Kerr modes with hopping on a tetrahedron

The a are boson annihilation operators, with no limit on the numbers n = a†a. Enclose the lowest eigenvalue E₀ of
  (a) H = 6a₁†a₁ + 6a₂†a₂ + 6a₃†a₃ − 4a₄†a₄ + 3a₁†²a₁² + a₂†²a₂² + a₃†²a₃² + a₄†²a₄² − (4a₂ + 4a₃ + 4a₂†a₁ + 4a₃†a₁ + 6a₄†a₁ + 3a₃†a₂ + 3a₄†a₂ + 3a₄†a₃ + h.c.)
  (b) H = −4a₁†a₁ − 4a₂†a₂ − 4a₃†a₃ − 4a₄†a₄ + 3a₁†²a₁² + 3a₂†²a₂² + 3a₃†²a₃² + 3a₄†²a₄² − (6a₁ + 6a₂ + 6a₃ + 6a₄ + 6a₂†a₁ + 6a₃†a₁ + 2a₄†a₁ + 2a₃†a₂ + 6a₄†a₂ + 6a₄†a₃ + h.c.)
  (c) H = −4a₁†a₁ − 4a₂†a₂ − 4a₃†a₃ − 4a₄†a₄ + a₁†²a₁² + a₂†²a₂² + a₃†²a₃² + a₄†²a₄² − (6a₁ + 6a₂ + 6a₃ + 6a₄ + 2a₂†a₁ + 2a₃†a₁ + 2a₄†a₁ + 2a₃†a₂ + 2a₄†a₂ + 2a₄†a₃ + h.c.)
  (d) H = −8a₁†a₁ − 8a₂†a₂ − 8a₃†a₃ − 8a₄†a₄ + a₁†²a₁² + a₂†²a₂² + a₃†²a₃² + a₄†²a₄² − (8a₁ + 8a₂ + 8a₃ + 8a₄ + a₂†a₁ + a₃†a₁ + a₄†a₁ + a₃†a₂ + a₄†a₂ + a₄†a₃ + h.c.)

Bounds are rounded outwards (lower ones down, upper ones up). Percentages come from the rounded numbers as printed.

(a) With |A|² = A†A, put each term that changes the n's into a square:
  4|a₁ − a₂|² = 4a₁†a₁ + 4a₂†a₂ − (4a₂†a₁ + h.c.)
  (1/5)|5a₁ − 4a₃|² = 5a₁†a₁ + (16/5)a₃†a₃ − (4a₃†a₁ + h.c.)
  |3a₁ − 2a₄|² = 9a₁†a₁ + 4a₄†a₄ − (6a₄†a₁ + h.c.)
  3|a₂ − a₃|² = 3a₂†a₂ + 3a₃†a₃ − (3a₃†a₂ + h.c.)
  (1/4)|4a₂ − 3a₄|² = 4a₂†a₂ + (9/4)a₄†a₄ − (3a₄†a₂ + h.c.)
  (1/4)|4a₃ − 3a₄|² = 4a₃†a₃ + (9/4)a₄†a₄ − (3a₄†a₃ + h.c.)
  2|−2 + a₂|² = 8 + 2a₂†a₂ − (4a₂ + h.c.)
  2|−2 + a₃|² = 8 + 2a₃†a₃ − (4a₃ + h.c.)
Since a†²a² = n(n − 1), what is left is −16 and a function of each whole number n:
  3n₁(n₁ − 1) − 12n₁ ≥ −18, at n₁ = 2
  n₂(n₂ − 1) − 7n₂ ≥ −16, at n₂ = 4
  n₃(n₃ − 1) − (31/5)n₃ ≥ −64/5, at n₃ = 4
  n₄(n₄ − 1) − (25/2)n₄ ≥ −91/2, at n₄ = 7
The squares are nonnegative, so adding all this gives E₀ ≥ −1083/10 = −108.3.

For an upper bound, take coherent states with α = (1.6, 1.8, 1.8, 2.4), which replace each a and a† by its α. Then ⟨H⟩ = 6·2.56 + 6·3.24 + 6·3.24 − 4·5.76 + 3·6.5536 + 10.4976 + 10.4976 + 33.1776 − 8·1.8 − 8·1.8 − 8·2.88 − 8·2.88 − 12·3.84 − 6·3.24 − 6·4.32 − 6·4.32 = −87.2064.

Hence −108.3 ≤ E₀ ≤ −87.2064, a gap of 24% of the trial energy's depth below the vacuum (at 0).

(b) Take
  6|a₁ − a₂|² = 6a₁†a₁ + 6a₂†a₂ − (6a₂†a₁ + h.c.)
  6|a₁ − a₃|² = 6a₁†a₁ + 6a₃†a₃ − (6a₃†a₁ + h.c.)
  2|a₁ − a₄|² = 2a₁†a₁ + 2a₄†a₄ − (2a₄†a₁ + h.c.)
  2|a₂ − a₃|² = 2a₂†a₂ + 2a₃†a₃ − (2a₃†a₂ + h.c.)
  6|a₂ − a₄|² = 6a₂†a₂ + 6a₄†a₄ − (6a₄†a₂ + h.c.)
  6|a₃ − a₄|² = 6a₃†a₃ + 6a₄†a₄ − (6a₄†a₃ + h.c.)
  3|−2 + a₁|² = 12 + 3a₁†a₁ − (6a₁ + h.c.)
  3|−2 + a₂|² = 12 + 3a₂†a₂ − (6a₂ + h.c.)
  3|−2 + a₃|² = 12 + 3a₃†a₃ − (6a₃ + h.c.)
  3|−2 + a₄|² = 12 + 3a₄†a₄ − (6a₄ + h.c.)
What is left is −48 and
  3n₁(n₁ − 1) − 21n₁ ≥ −48, at n₁ = 4
  3n₂(n₂ − 1) − 21n₂ ≥ −48, at n₂ = 4
  3n₃(n₃ − 1) − 21n₃ ≥ −48, at n₃ = 4
  3n₄(n₄ − 1) − 21n₄ ≥ −48, at n₄ = 4
So E₀ ≥ −240.

For an upper bound, take coherent states with α = (2, 2, 2, 2). Then ⟨H⟩ = −4·4 − 4·4 − 4·4 − 4·4 + 3·16 + 3·16 + 3·16 + 3·16 − 12·2 − 12·2 − 12·2 − 12·2 − 12·4 − 12·4 − 4·4 − 4·4 − 12·4 − 12·4 = −192.

Hence −240 ≤ E₀ ≤ −192, a gap of 25% of the trial energy's depth below the vacuum (at 0).

(c) Take
  2|a₁ − a₂|² = 2a₁†a₁ + 2a₂†a₂ − (2a₂†a₁ + h.c.)
  2|a₁ − a₃|² = 2a₁†a₁ + 2a₃†a₃ − (2a₃†a₁ + h.c.)
  2|a₁ − a₄|² = 2a₁†a₁ + 2a₄†a₄ − (2a₄†a₁ + h.c.)
  2|a₂ − a₃|² = 2a₂†a₂ + 2a₃†a₃ − (2a₃†a₂ + h.c.)
  2|a₂ − a₄|² = 2a₂†a₂ + 2a₄†a₄ − (2a₄†a₂ + h.c.)
  2|a₃ − a₄|² = 2a₃†a₃ + 2a₄†a₄ − (2a₄†a₃ + h.c.)
  2|−3 + a₁|² = 18 + 2a₁†a₁ − (6a₁ + h.c.)
  2|−3 + a₂|² = 18 + 2a₂†a₂ − (6a₂ + h.c.)
  2|−3 + a₃|² = 18 + 2a₃†a₃ − (6a₃ + h.c.)
  2|−3 + a₄|² = 18 + 2a₄†a₄ − (6a₄ + h.c.)
What is left is −72 and
  n₁(n₁ − 1) − 12n₁ ≥ −42, at n₁ = 6
  n₂(n₂ − 1) − 12n₂ ≥ −42, at n₂ = 6
  n₃(n₃ − 1) − 12n₃ ≥ −42, at n₃ = 6
  n₄(n₄ − 1) − 12n₄ ≥ −42, at n₄ = 6
So E₀ ≥ −240.

For an upper bound, take coherent states with α = (2.5, 2.5, 2.5, 2.5). Then ⟨H⟩ = −4·6.25 − 4·6.25 − 4·6.25 − 4·6.25 + 39.0625 + 39.0625 + 39.0625 + 39.0625 − 12·2.5 − 12·2.5 − 12·2.5 − 12·2.5 − 4·6.25 − 4·6.25 − 4·6.25 − 4·6.25 − 4·6.25 − 4·6.25 = −213.75.

Hence −240 ≤ E₀ ≤ −213.75, a gap of 12% of the trial energy's depth below the vacuum (at 0).

(d) Take
  |a₁ − a₂|² = a₁†a₁ + a₂†a₂ − (a₂†a₁ + h.c.)
  |a₁ − a₃|² = a₁†a₁ + a₃†a₃ − (a₃†a₁ + h.c.)
  |a₁ − a₄|² = a₁†a₁ + a₄†a₄ − (a₄†a₁ + h.c.)
  |a₂ − a₃|² = a₂†a₂ + a₃†a₃ − (a₃†a₂ + h.c.)
  |a₂ − a₄|² = a₂†a₂ + a₄†a₄ − (a₄†a₂ + h.c.)
  |a₃ − a₄|² = a₃†a₃ + a₄†a₄ − (a₄†a₃ + h.c.)
  (8/3)|−3 + a₁|² = 24 + (8/3)a₁†a₁ − (8a₁ + h.c.)
  (8/3)|−3 + a₂|² = 24 + (8/3)a₂†a₂ − (8a₂ + h.c.)
  (8/3)|−3 + a₃|² = 24 + (8/3)a₃†a₃ − (8a₃ + h.c.)
  (8/3)|−3 + a₄|² = 24 + (8/3)a₄†a₄ − (8a₄ + h.c.)
What is left is −96 and
  n₁(n₁ − 1) − (41/3)n₁ ≥ −161/3, at n₁ = 7
  n₂(n₂ − 1) − (41/3)n₂ ≥ −161/3, at n₂ = 7
  n₃(n₃ − 1) − (41/3)n₃ ≥ −161/3, at n₃ = 7
  n₄(n₄ − 1) − (41/3)n₄ ≥ −161/3, at n₄ = 7
So E₀ ≥ −932/3 ≥ −310.6667.

For an upper bound, take coherent states with α = (2.5, 2.5, 2.5, 2.5). Then ⟨H⟩ = −8·6.25 − 8·6.25 − 8·6.25 − 8·6.25 + 39.0625 + 39.0625 + 39.0625 + 39.0625 − 16·2.5 − 16·2.5 − 16·2.5 − 16·2.5 − 2·6.25 − 2·6.25 − 2·6.25 − 2·6.25 − 2·6.25 − 2·6.25 = −278.75.

Hence −310.6667 ≤ E₀ ≤ −278.75, a gap of 11% of the trial energy's depth below the vacuum (at 0).